Local-energy lower bounds in the ³S sector of charges −1, −1, +3 with masses 1, 1, 1

Particles 1, 2 and 3 have charges −1, −1, +3 and masses 1, 1, 1, and move in continuous space. The first two are identical, with spin ½. With ħ = 1,
H = p₁²/2 + p₂²/2 + p₃²/2 − 3/r₁ − 3/r₂ + 1/r₁₂,
where r₁ and r₂ are measured from particle 3 and p₃ = −p₁ − p₂.
The ³S sector has L = 0, even parity and antisymmetry in the positions of 1 and 2. Its continuum starts at E∞ = −2.25, the 1s energy of the pair (1, 3), whose reduced mass is 0.5. Bound the bottom E₁ of its spectrum from below without knowing any higher level, with gaps relative to the binding energy B = E∞ − E₁.

Bounds and the final range are rounded outwards (lower ends down, upper ends up). Gaps come from the printed numbers.

Barta's inequality. Exchange symmetry forces a node on r₁ = r₂. Take φ = N exp(−S) with N = (r₂² − r₁²), which needn't be normalizable. Writing ψ = φf gives ⟨H⟩ = ∫ |φ|² Σᵢ|∇ᵢf|²/(2mᵢ) + ⟨Hφ/φ⟩, so E₁ is at least the infimum of the local energy Hφ/φ = V + Σᵢ(ΔᵢS − |∇ᵢS|² + 2∇ᵢS·∇ᵢN/N)/(2mᵢ), as the kinetic energy annihilates N. The poles of the potential V cancel if S's slope in each distance is exactly that pair's reduced mass times its attraction, divided by 1 plus the order of N's zero where that pair meets, here 0.5 × 3 and −0.5 × 1/2. That gives S₀ = 1.5r₁ + 1.5r₂ − 0.25r₁₂ and, with θᵢ the angle at particle i,
Hφ/φ = −4.5625 + 0.375 cos θ₁ + 0.375 cos θ₂ − 2.25 cos θ₃ + (6 + 3 cos θ₃)/(r₁ + r₂),
whose last term is positive and vanishes far out. The rest is least on a straight line, since a stationary triangle would need all three cosines' coefficients to share a strict sign. With particle 1, 2 or 3 in the middle it is −6.8125, −6.8125 or −1.5625, so E₁ ≥ −6.8125. Dropping the repulsion and p₃² gives −5.625, which is better. From above, 142 Hylleraas terms give E₁ ≤ −2.57519, which sets the scale B ≈ 0.3252.

Cubic corrections. Take S = S₀ + P/(ℓ² + r₁² + r₂²) with ℓ = 5, where the cubic P leaves those slopes unchanged wherever two particles meet. Hφ/φ is concave in P, so the best P solves a convex problem. Its terms were dropped one at a time, always the one least missed on a sample of triangles. The table admits them in the reverse order, and gives the best bound so far:
term added | E₁ ≥ | gap/B
(r₁³ + r₂³) | −4.12 | 4.8
(r₁ + r₂)(r₁r₂ − r₁₂²) | −3.41 | 2.6
r₁₂³ | −3.299 | 2.2
r₁₂² | −3.112 | 1.7
[r₁r₂(r₁ + r₂ − r₁₂) + r₁₂(r₁² + r₂²)/2] | −3.056 | 1.5
(r₁² + r₂²) | −3.031 | 1.4
With all the terms, ℓ = 0.7 gives −3.546, ℓ = 2 gives −3.243 and ℓ = 10 gives −3.132.

Certificates. Clearing denominators turns Hφ/φ − E into a polynomial of degree 12, and its Bernstein coefficients are checked to be nonnegative on boxes of size and shape that cover all triangles, however large. With P's coefficients rounded, which can cost a little,
P = −1.55(r₁³ + r₂³) proves E₁ ≥ −4.12;
P = 0.653r₁₂² − 1.01(r₁³ + r₂³) − 0.18r₁₂³ − 0.402(r₁ + r₂)(r₁r₂ − r₁₂²) proves E₁ ≥ −3.113. On a few triangles, the local energy of S₀ compares as follows with that for the last P, whose three parts use the unrounded slopes:
r₁, r₂, r₁₂ | Hφ/φ for S₀ | S's three slopes | V | terms linear in S | quadratic term | Hφ/φ
2, 4, 2 | −5.31 | 1.14, 0.601, −0.0256 | −1.75 | 1.72 | −2.36 | −2.39
2, 4, 4 | −3.58 | 1.20, 0.602, 0.103 | −2.000 | 1.385 | −2.067 | −2.682
2, 10, 8 | −6.06 | 1.38, 0.243, 0.161 | −1.675 | 1.682 | −2.126 | −2.119
2, 10, 12 | −1.31 | 1.57, 0.228, 0.166 | −1.72 | 1.33 | −2.49 | −2.88
4, 6, 8 | −2.89 | 0.999, 0.432, 0.272 | −1.125 | 0.065 | −1.440 | −2.500
12, 16, 20 | −3.82 | 0.873, 0.390, 0.363 | −0.39 | 0.01 | −1.35 | −1.73

What holds the cubic bound down at ℓ = 5. The dual optimum (uncertified) is a distribution over the triangles where Hφ/φ is least, here with r₁ ≤ r₂. Each row merges nearby triangles and shows the heaviest:
weight | r₁, r₂, r₁₂
31% | 0.65, 2.41, 1.76 (flat)
30% | 4.5, 13.8, 17.7
28% | infinitely large, as ≈ 0 : 1.00 : 1.00 (flat)
11% | 2.26, 2.26, 3.75
< 1% | all others

Higher degrees. Take S = S₀ + P/(ℓ² + r₁² + r₂²)ⁿ, with P of degree 2n + 1 and ℓ from a coarse scan:
n | coefficients | ℓ | E₁ ≥ | gap/B | seconds
1 | 6 | 5 | −3.031 | 1.4 | 0.4
2 | 23 | 8 | −2.5986 | 0.072 | 3
3 | 55 | 5 | −2.58034 | 0.016 | 9
4 | 106 | 3 | −2.57634 | 0.0035 | 60
So −2.57634 ≤ E₁ ≤ −2.57519. The binding energy lies between 0.32519 and 0.32634.